Certified bond orders and spin correlations of 1,3,5-trivinylbenzene in the Hubbard model

The molecule is C₁₂H₁₂, with the SMILES C=Cc1cc(C=C)cc(C=C)c1. Its 12 carbons, numbered in that order, have one π orbital each, and the 12 bonds are 1–2–…–7, 8–9–10–11, 3–12, 5–8 and 9–12. The Hamiltonian is H = −t Σ hᵢⱼ + U Σ nᵢ↑nᵢ↓, where hᵢⱼ = Σσ (c†ᵢσ cⱼσ + h.c.) hops along a bond. Here t = 1 and U = 3, so energies are in units of t.

Consider the lowest state of this finite lattice model with 12 π electrons and total spin S = Sᶻ = 0, or the equal mixture if there are several. We bound its expectation values of nine local operators X, such as h₁₂, n₁↑n₁↓ and S₁·S₂. A bond's order is ⟨hᵢⱼ⟩/2.

Bounds are rounded outwards (lower ones down, upper ones up). Ratios and percentages come from the printed numbers.

The Hückel levels are ±2.288, ±1.618 (twice), ±0.874 and ±0.618 (twice), so 12 free electrons close a shell below a gap of 1.236. A Lanczos vector of spin 0 over 853,776 determinants shows that the lowest singlet has ⟨H⟩ ≤ −8.4261, against −7.0301 for the best determinant found, a correlation energy of 1.3960. So that singlet's ⟨X⟩ lies between the least and greatest values over all moments that obey its ceiling on ⟨H⟩, make ⟨A†B⟩ a positive semidefinite matrix, and have ⟨A†Z⟩ = 0 for Z = Σnᵢ − 12 and the total Sᶻ and S⁺. They are also invariant under spin rotations, particle–hole conjugation and the six permutations of the atoms that preserve H. A and B run over 1, cᵢσ, nᵢ, nᵢ↑nᵢ↓, cᵢ↑cᵢ↓ and the spins Sᵢ and the families below, together with adjoints, spin-rotated images and i ↔ j.

level | added | moments | ⟨H⟩ ≥ | room under the ceiling | room/correlation energy | seconds for all X
1 | nᵢ↓cᵢ↑ on the 12 atoms | 96 | −9.1405 | 0.7144 | 51% | 0.8
2 | Sᶻᵢcⱼ↑ + S⁻ᵢcⱼ↓ on the 12 bonds; Sᶻᵢcₖ↑ + S⁻ᵢcₖ↓ on the 15 pairs i, k two bonds apart | 296 | −8.5976 | 0.1715 | 12% | 2.7
3 | c†ⱼ↓cᵢ↑cᵢ↓ on the 12 bonds; c†ᵢσ cⱼσ′ and cᵢσ cⱼσ′ on the 12 bonds; nᵢcⱼ↑ on the 12 bonds; the spin-½ parts of c†cc, one factor per atom, on the 15 connected triples | 1502 | −8.4890 | 0.0629 | 4.5% | 81
4 | stationarity conditions, ⟨[H, A†B]⟩ = 0, true of any eigenstate, for A and B of the form cᵢ↑ or nᵢ↓cᵢ↑ | 1502 | −8.4825 | 0.0564 | 4.0% | 82

Each end of each interval on ⟨X⟩ has its own verified certificate.

X | free electrons | level 1 | level 2 | level 3 | level 4 | symmetry-averaged trial state
h₁₂ | 1.825 | [0.73, 1.86] | [1.17, 1.72] | [1.308, 1.639] | [1.424, 1.535] | 1.507
h₂₃ | 0.807 | [0.25, 1.40] | [0.43, 1.04] | [0.539, 0.908] | [0.624, 0.796] | 0.695
h₃₄ | 1.229 | [0.68, 1.27] | [0.92, 1.22] | [0.995, 1.174] | [1.047, 1.139] | 1.106
h₁₂ − h₂₃ | 1.018 | [−0.47, 1.46] | [0.24, 1.20] | [0.458, 1.046] | [0.633, 0.909] | 0.812
n₁↑n₁↓ | 0.250 | [0.019, 0.197] | [0.059, 0.151] | [0.0754, 0.1320] | [0.0968, 0.1081] | 0.1041
n₃↑n₃↓ | 0.250 | [0.063, 0.243] | [0.111, 0.200] | [0.1289, 0.1860] | [0.1465, 0.1715] | 0.1612
S₁·S₂ | −0.312 | [−0.70, 0.70] | [−0.595, −0.395] | [−0.567, −0.448] | [−0.535, −0.480] | −0.520
S₂·S₃ | −0.061 | [−0.65, 0.65] | [−0.25, 0.00] | [−0.191, −0.044] | [−0.156, −0.066] | −0.100
S₄·S₈ | 0.000 | [−0.35, 0.70] | [−0.11, 0.14] | [−0.004, 0.115] | [0.004, 0.110] | 0.068

Level 1 proves that the interaction lowers ⟨n₁↑n₁↓⟩ and that the interaction lowers ⟨n₃↑n₃↓⟩. Level 2 proves that bond 1–2 has a higher order than 2–3 and that the interaction lowers ⟨S₁·S₂⟩. Level 4 proves that the spins on atoms 4 and 8 are ferromagnetically correlated. Subtracting level 4's intervals of h₁₂ and h₂₃ would give [0.628, 0.911], 1.03 times as wide as bounding the difference itself. Stationarity narrows the intervals by 11% for S₄·S₈ up to 80% for n₁↑n₁↓.

A worse trial state raises the ceiling. At level 3 the interval for h₂₃ then grows like this:

ceiling raised by | room | interval | width/√room
0 | 0.0629 | [0.539, 0.908] | 1.5
0.06 | 0.1229 | [0.466, 0.981] | 1.5
0.2 | 0.2629 | [0.350, 1.098] | 1.5
0.9 | 0.9629 | [0.025, 1.416] | 1.4

From the first row to the third, the width goes as the room to the power 0.49, near the ½ expected if the least energy at fixed ⟨X⟩ is quadratic in ⟨X⟩.